O(3) quantum rotors on the kagome bilayer

Each site of the infinite kagome bilayer (one layer directly above the other) has a unit vector n with 3 components, whose squared angular momentum L² has levels l(l + 1). A site has 4 in-plane bonds and 1 interlayer bond.
H = ½ Σ L_i² − (1/3) Σ_in-plane n_i·n_j − (1/3) Σ_interlayer n_i·n_j.
Bound the ground-state energy per site, e.

Bounds are rounded outwards (lower ones down, upper ones up). Gaps come from the printed bounds.

Write the coupling as −(5/6)n·γn, where the matrix γ has 0.2 on in-plane bonds and 0.2 on interlayer bonds. Then −1 ≤ γ ≤ 1, and dropping L² gives e ≥ −5/6. Next give each bond the share |γ_ij| of its ends' kinetic energy. Its ground state is rotation invariant, and there it is |γ_ij| times the pendulum L² − (5/3) cos θ, with cos θ = n_i·n_j, which is tridiagonal on the zonal harmonics C_l, since cos θ C_l = ((l + 1)C_(l+1) + l C_(l−1))/(2l + 1). Its off-diagonal entries are negative, so putting any positive numbers in place of the C_l bounds it by the least ratio of a row's value to its C_l. Successive ratios C_l/C_(l−1) = 0.243, 0.106, 0.0624, 1, 1, … give at least −0.4051. The shares add up to ½ per site, so e ≥ −0.203.

Completing a square gives L_i² ≥ div F_i − F_i² for any tangent field F_i. For a matrix B = b(γ), let F_i be the part of (Bn)_i tangent to the sphere, and s = n_i·(Bn)_i. Then L_i² ≥ 2(B_ii − s) + s² − (Bn)_i², and s² − 2s ≥ −1. What is left of H is a quadratic form in unit vectors, which its extreme eigenvalue bounds, so
e ≥ tr b − 1/2 − ½ max(b² + (5/3)γ),
with the trace taken per site and the maximum over −1 ≤ γ ≤ 1. Closed walks, with steps u = 0.2 and v = 0.2, give tr γ² = 4u² + v² = 0.2, tr γ³ = 4u³ = 0.032, tr γ⁴ = 28u⁴ + 24u²v² + v⁴ = 0.0848, tr γ⁵ = 60u⁵ + 40u³v² = 0.032 and tr γ⁶ = 264u⁶ + 420u⁴v² + 60u²v⁴ + v⁶ = 0.04768, while tr γ = 0.
b = 1.308 − 0.637γ has tr b = 1.308 and b² + (5/3)γ = 1.710864 + (103/375000)γ + 0.405769γ² ≤ 2.117, so e ≥ −0.251.
b = 1.341 − 0.679γ − 0.277γ² has tr b = 1.2856 and b² + (5/3)γ = 1.798281 − (231617/1500000)γ − 0.281873γ² + 0.376166γ³ + 0.076729γ⁴ ≤ 1.8151, so e ≥ −0.122.
b = 1.329 − 0.634γ − 0.245γ² − 0.134γ³ has tr b ≈ 1.27571 and b² + (5/3)γ = 1.766241 − (13879/750000)γ − 0.249254γ² − 0.045512γ³ + 0.229937γ⁴ + 0.06566γ⁵ + 0.017956γ⁶ ≤ 1.7666, so e ≥ −0.108.
The spherical model's b = √(5/3 − (5/3)γ) has tr b ≥ 1.2460 by Gauss quadrature, so e ≥ −0.088, which is the spin-wave energy less 1/2.

From above, independent rotors with |ψ|² = exp(κ cos θ) have ⟨cos θ⟩ = m(κ) = coth κ − 1/κ and energy ¼κm − (5/6)m². At κ = 0.89, m = 0.2821 and e ≤ −0.003. Let h = (5/3)γn. The Jastrow state |ψ|² = exp(½β Σ n·h) has, by parts, the energy (¼β − ½)⟨n·h⟩. Take β = 0.86. Given the neighbours, n·h has the mean |h|m(β|h|). As m(x)/x falls, |h| ≤ 5/3, and ⟨h²⟩ ≥ 5/9 by Griffiths' inequality, ⟨n·h⟩ ≥ (1/3)m(43/30) ≥ 0.1409, and e ≤ −0.040. Let |ψ|² be the distribution of the directions of Gaussian vectors, each component with covariance R = (5/3 + 0.38 − (5/3)γ)^(−1/2). Their correlation ρ ≥ 0.111 and 0.106 across bonds gives ⟨n_i·n_j⟩ = (8/(3π))ρ ₂F₁(½, ½; 5/2; ρ²) ≥ 0.0943 and 0.0900. The kinetic energy is ⅛ of the Fisher information under rotations, which forgetting the lengths can't raise. So it is at most ¾(R_ii (R⁻¹)_ii − 1) ≤ 0.0412, and e ≤ 0.0412 − 2/3 × 0.0943 − 1/6 × 0.0900 ≤ −0.036.

The table collects the lower bounds, by the degree of b. Gaps to −0.040 are relative to the best trial state's |e|, 0.040.
method | e ≥ | gap | seconds
single bonds | −0.203 | 408% | –
degree 1 | −0.251 | 528% | 0.005
degree 2 | −0.122 | 205% | 0.007
degree 3 | −0.108 | 170% | 0.01
degree 5 | −0.094 | 135% | 0.03
degree 8 | −0.089 | 123% | 0.06
square root | −0.088 | 120% | 0.1
So −0.088 ≤ e ≤ −0.040. Second-order perturbation theory gives −(2 × 1/9 + 1/2 × 1/9)/6 ≈ −0.046, which isn't excluded. Spin waves give −5/6 + 1.246 ≈ 0.41, above a trial state.

With N components, the coupling scaled as N(N − 1), and the better lower bound's gap relative to the size of the upper bound:
N | factor | e ≥ (bonds) | e ≥ (square root) | e ≤ | state | gap
2 | 1/3 | −0.0693 | −0.0431 | −0.0136 | Jastrow | 217%
5 | 10/3 | −0.662 | −0.228 | −0.140 | Gaussian | 63%
9 | 12 | −2.341 | −0.719 | −0.555 | Gaussian | 30%
16 | 40 | −7.740 | −2.248 | −1.949 | Gaussian | 15%
32 | 496/3 | −31.80 | −8.94 | −8.33 | Gaussian | 7.3%